Entropy of the three-species Widom–Rowlinson gas on the diamond lattice

The infinite diamond lattice has sites A and B in each cell (x,y,z). The bonds are A–B, A–B(−1,0,0), A–B(0,−1,0), A–B(0,0,−1) and their translates, where a bare letter means cell 0. Each site is empty (0, with n = 0) or holds a particle a, b or c (n = 1). cᵢⱼ is 1 for two particles of different species and otherwise 0. The Boltzmann weight has a factor (1 − cᵢⱼ) for each bond. Z sums these weights on a box of N sites with free boundaries. Bound p = lim (ln Z)/N, the entropy per site.

Bounds are rounded outwards (lower ones down, upper ones up). Gaps and percentages come from the printed numbers.

Give the states 0, a, b, c independent probabilities (1, 0, 0, 0) on A; (1/4, 1/4, 1/4, 1/4) on B, which breaks no exclusion. No state has an entropy above p, so p ≥ 0.6931.

Order the sites by z, then y, then x, then letter, and write the weight as a product of one factor W per site, which depends on that site and on a few earlier ones, its shield. Summing over the last site turns its W into a number R(shield), and so on backwards, so each site multiplies Z by between min R and max R. Moving a positive factor from some sites in one W to their translates in another leaves p unchanged, and can make R more even. Each site is numbered 0, and its shield 1, 2, … is the first k of its list, but always includes those before the semicolon, with which it interacts.
A: B(−1,0,0), B(0,−1,0), B(0,0,−1); B(1,−1,0), B(0,1,−1), B(1,0,−1), B(1,1,−1), B(2,−1,0)
B: A; B(1,−1,0), B(0,1,−1), B(1,0,−1), B(−1,0,0), B(1,1,−1), B(2,−1,0), B(0,2,−1)
Shield states are listed up to permuting the species. States that break an exclusion within the shield cannot occur, and are left out.

With nothing moved, only the sites that interact with site 0 matter.
A: W = (1 − c₀₁)(1 − c₀₂)(1 − c₀₃), so R(000) = 4, R(0ab) = R(a0b) = R(aab) = R(ab0) = R(aba) = R(abb) = R(abc) = 1, and otherwise R = 2.
B: W = (1 − c₀₁), so R(0) = 4, R(a) = 2.
Hence 1 × 2 ≤ e^(2p) ≤ 4 × 4, and 0.346 ≤ p ≤ 1.387.

At k = 1, move factors from 1 of A to 0 of B; 2 of A to 0 of B; 3 of A to 0 of B and 1 of B to 0 of A.
A: W = (1 − c₀₁)(1 − c₀₂)(1 − c₀₃) · (6/5)^(n₁ + n₂ + n₃) · (4/7)^n₀, so R(000) = 1 + 3×4/7 = 19/7, R(00a) = R(0a0) = R(a00) = 6/5 + 24/35 = 66/35, R(0aa) = R(a0a) = R(aa0) = 36/25 + 144/175 = 396/175, R(0ab) = R(a0b) = R(ab0) = 36/25, R(aaa) = 216/125 + 864/875 = 2376/875, and otherwise R = 216/125.
B: W = (1 − c₀₁) · (5/6)^(3n₀) · (7/4)^n₁, so R(0) = 1 + 3×125/216 = 197/72, R(a) = 7/4 + 875/864 = 2387/864.
Hence 36/25 × 197/72 ≤ e^(2p) ≤ 2376/875 × 2387/864, and 0.685 ≤ p ≤ 1.008.

Next, arbitrary moved factors are optimized for each side separately, the lower one by a local search. The upper bound is then the Markov entropy decomposition, which replaces the entropy per site by that of a site given its shield. Gaps are relative to Δ ≈ 0.838, the midpoint of the best bounds.
k | shield states | p ≥ | p ≤ | gap/Δ | time
1 | 17 | 0.794 | 1.006 | 25% | 0.1 s
2 | 20 | 0.794 | 0.920 | 15% | 0.1 s
3 | 30 | 0.795 | 0.920 | 15% | 0.2 s
4 | 102 | 0.806 | 0.857 | 6.1% | 0.3 s
5 | 310 | 0.811 | 0.855 | 5.3% | 0.4 s
6 | 1,174 | 0.822 | 0.852 | 3.6% | 1 s
7 | 4,566 | 0.823 | 0.852 | 3.5% | 7 s
8 | 18,006 | 0.824 | 0.852 | 3.3% | 58 s

Adding B(1,−1,0) for A and B(1,0,−1) for B at k = 4 divides the gap by 2.5, while adding B(0,1,−1) for B at k = 3 removes 0.79% of it. The Bethe approximation, 0.8291, is not excluded by the bounds. At k = 5, the upper bound is 1.387 with nothing moved, 1.006 with one-site factors, 0.902 with pairs and 0.855 with triples, as with all factors.

The local distribution that attains the k = 8 upper bound has, uncertified, ⟨nᵢ⟩ = 0.420, against 0.375 in the product state. With an added weight w^(nᵢ) for each site, w = 2/3 gives p ≤ 0.693 and w = 3/2 gives p ≤ 1.035. As p is convex in ln w, with slope ⟨nᵢ⟩, chords to p ≥ 0.824 prove 0.32 ≤ ⟨nᵢ⟩ ≤ 0.53, averaged over sites.